He₂³⁺ at a bond length of 1 in a spheroidal cavity and in an electric field: bounding the mean inverse distance from A from both sides by a moment bootstrap

An electron moves around two fixed nuclei on the z axis: A, of charge 2, at z = −0.5, and B, of charge 2, at z = 0.5. Its distances are a from A and b from B. An electric field of −5 is parallel to z. A hard wall confines it to a + b ≤ 2. E is the ground-state energy. In atomic units, without the constant Coulomb energy between A and B,
  H = −∇²/2 + V, with V = −2/a − 2/b − 5z.
Take it as known from a trial state that E ≤ −2.73082. The trial state's other means are not bounds, however. The task is to bound the mean inverse distance from A in the exact state, without a basis set.

The configurations are |a − b| ≤ 1 ≤ a + b ≤ 2. Let c = (a² + b² − 1)/(2ab), the cosine of the angle between the directions to A and B. Also z = (a² − b²)/2. The lowest state is unique and has no nodes, so it is a function of a and b. With Δ = ∇²,
  |∇a|² = 1, |∇b|² = 1, ∇a·∇b = c, Δa = 2/a, Δb = 2/b.
The quantity to bound is the mean of O = 1/a. In the trial state, which comes from a large variational calculation, this mean is about 1.4 (computed).

Let ψ be the lowest state, ⟨X⟩ the mean of X with weight |ψ|², and g = ∇ ln ψ. For any function f, ⟨f(H − E)⟩ = 0, which after integrating by parts reads
  ⟨f|g|²/2 + f(V − E) − Δf/4⟩ = 0.
For any vector field Y, integrating by parts gives
  ⟨Y·g + div Y/2⟩ = 0,
where div(h∇v) = ∇h·∇v + hΔv. Here Y and ∇f must stay bounded near the charges, have no jumps, and grow at most like a power, so that no boundary term is left. The bootstrap keeps a few of these identities, forgets that they come from a wave function, and allows any probability distribution of the configuration and of g that satisfies them. The bound is the most extreme mean of any allowed distribution. An identity that this distribution already satisfies can't improve it alone. One that it violates may not either, if other distributions tie with it. To prove a bound, add the identities with multipliers, so that f and Y become sums. Completing the square in g gives
  ⟨f(V − E) − Δf/4 + div Y/2 − |Y|²/(2f)⟩ ≤ 0, provided that f ≥ 0.
As f ≥ 0, this stays true with E raised to −2.73082. Call the function in these brackets U. Then if O + U ≥ C everywhere, ⟨O⟩ ≥ C, and if O − U ≤ C everywhere, ⟨O⟩ ≤ C. “Proved” means that this was verified rigorously for all configurations by Bernstein subdivision. Proved bounds are rounded outwards. Limits are for ε → 0⁺, and a vanishing probability can still add to a mean that is large there. The distributions are rounded, so they meet even the kept identities only to within about 3% of their terms.

Each round scans a list of 26 simple identities (27 for the upper bound) for single additions, taking each f with its matching Y. It also looks for groups, by adding all the identities up to some degree and, if they gain, dropping the least useful in turn. It sets aside additions that gain too little, are numerically doubtful, or would bring more than 6 new identities or 14 in all. Of the rest it keeps the one with the largest estimate of ln(old gap/new gap)/(n + 1), even if another has a better bound. Here n is the number of identities added, and the gap is to the trial state's mean of O. Any other additions shown are picked afterwards, and only if their bounds are worse and don't nearly tie.

First the lower bound. Start with (1), (2) and (3):
  (1) f = 1: ⟨|g|²⟩/2 − 2⟨1/a⟩ − 2⟨1/b⟩ − 5⟨z⟩ − E = 0.
  (2) Y = ∇a: ⟨∇a·g⟩ + ⟨1/a⟩ = 0.
  (3) Y = ∇b: ⟨∇b·g⟩ + ⟨1/b⟩ = 0.
With f = 0.002 and Y = −0.02∇a + 0.02∇b, ⟨O⟩ ≥ 0.67 is proved.

Round 1. Some of the candidate identities:
  (4) f = b: ⟨b|g|²⟩/2 − ⟨1/b⟩/2 − 2 − 2⟨b/a⟩ − 5⟨bz⟩ − E⟨b⟩ = 0.
  (5) f = ab: ⟨ab|g|²⟩/2 − ⟨a/b⟩/2 − ⟨b/a⟩/2 − 2⟨a⟩ − 2⟨b⟩ − ⟨c⟩/2 − 5⟨abz⟩ − E⟨ab⟩ = 0.
  (6) f = a³: ⟨a³|g|²⟩/2 − 3⟨a⟩ − 2⟨a³/b⟩ − 2⟨a²⟩ − 5⟨a³z⟩ − E⟨a³⟩ = 0.
  (7) f = a²: ⟨a²|g|²⟩/2 − 3/2 − 2⟨a²/b⟩ − 2⟨a⟩ − 5⟨a²z⟩ − E⟨a²⟩ = 0.
  (8) Y = b∇a: ⟨b∇a·g⟩ + ⟨b/a⟩ + ⟨c⟩/2 = 0.
  (9) Y = b∇b: ⟨b∇b·g⟩ + 3/2 = 0.
Adding identities to those kept so far would give (computed):
  (4), (5), (6) and (7): ⟨O⟩ ≥ 0.88
  (8): ⟨O⟩ ≥ 0.69
  (4), (8) and (9): ⟨O⟩ ≥ 0.72
Keep (4), (5), (6) and (7). Leaving one of them out would give, for example (computed):
  (4), (5) and (6) alone: ⟨O⟩ ≥ 0.76
  (4), (5) and (7) alone: ⟨O⟩ ≥ 0.79
With f = −0.06 + 0.15b + 0.2a² − 0.16ab − 0.1a³ and Y = −0.03∇a + 0.08∇b, ⟨O⟩ ≥ 0.85 is proved.
One more round was tried, but did not end in a better proved bound.

Now the upper bound. Start with (1), (2) and (3).
With f = 0.2 and Y = 1.4∇a + 0.4∇b, ⟨O⟩ ≤ 8.6 is proved.

Round 1. Some of the candidate identities:
  (10) f = a: ⟨a|g|²⟩/2 − ⟨1/a⟩/2 − 2 − 2⟨a/b⟩ − 5⟨az⟩ − E⟨a⟩ = 0.
  (11) Y = a∇a: ⟨a∇a·g⟩ + 3/2 = 0.
  (12) Y = ab∇a: ⟨ab∇a·g⟩ + 3⟨b⟩/2 + ⟨ac⟩/2 = 0.
Adding identities to those kept so far would give (computed):
  (12): ⟨O⟩ ≤ 7.9
  (10) and (11): ⟨O⟩ ≤ 2.7
  (9): ⟨O⟩ ≤ 8.2
Keep (10) and (11). Leaving one of them out would give, for example (computed):
  (10) alone: ⟨O⟩ ≤ 7.7
  (11) alone: ⟨O⟩ ≤ 6.3
With f = 0.753 − 0.5a and Y = (2.4 − 2a)∇a + 0.51∇b, ⟨O⟩ ≤ 2.75 is proved.

Round 2. Some of the candidate identities:
  (13) Y = ab∇b: ⟨ab∇b·g⟩ + 3⟨a⟩/2 + ⟨bc⟩/2 = 0.
  (14) Y = b²∇a: ⟨b²∇a·g⟩ + ⟨b²/a⟩ + ⟨bc⟩ = 0.
Adding identities to those kept so far would give (computed):
  (5), (12) and (13): ⟨O⟩ ≤ 2.63
  (8): ⟨O⟩ ≤ 2.54
  (14): ⟨O⟩ ≤ 2.45
Keep (14). With f = 0.7 − 0.46a and Y = (1.9 − 1.7a + 0.3b²)∇a + 0.5∇b, ⟨O⟩ ≤ 2.5 is proved.

Round 3. Some of the candidate identities:
  (15) Y = a²∇a: ⟨a²∇a·g⟩ + 2⟨a⟩ = 0.
  (16) Y = a²∇b: ⟨a²∇b·g⟩ + ⟨a²/b⟩ + ⟨ac⟩ = 0.
  (17) Y = a∇b: ⟨a∇b·g⟩ + ⟨a/b⟩ + ⟨c⟩/2 = 0.
  (18) Y = a²b∇a: ⟨a²b∇a·g⟩ + 2⟨ab⟩ + ⟨a²c⟩/2 = 0.
Adding identities to those kept so far would give (computed):
  (7), (15) and (16): ⟨O⟩ ≤ 2.19
  (9): ⟨O⟩ ≤ 2.42
  (7), (8), (12), (17) and (18): ⟨O⟩ ≤ 2.05
  (4), (8) and (9): ⟨O⟩ ≤ 2.38
  (15): ⟨O⟩ ≤ 2.38
Keep (7), (8), (12), (17) and (18). Leaving one of them out would give, for example (computed):
  (8), (12), (17) and (18) alone: ⟨O⟩ ≤ 2.29
  (7), (8), (12) and (17) alone: ⟨O⟩ ≤ 2.31
With f = 1.158 − 1.51a + 0.5a² and Y = (1.19 − 1.1a + b − 3ab + 0.4b² + 2a²b)∇a + (1 − 0.7a)∇b, ⟨O⟩ ≤ 2.08 is proved.
One more round was tried, but did not end in a better proved bound.

Together, 0.85 ≤ ⟨O⟩ ≤ 2.08.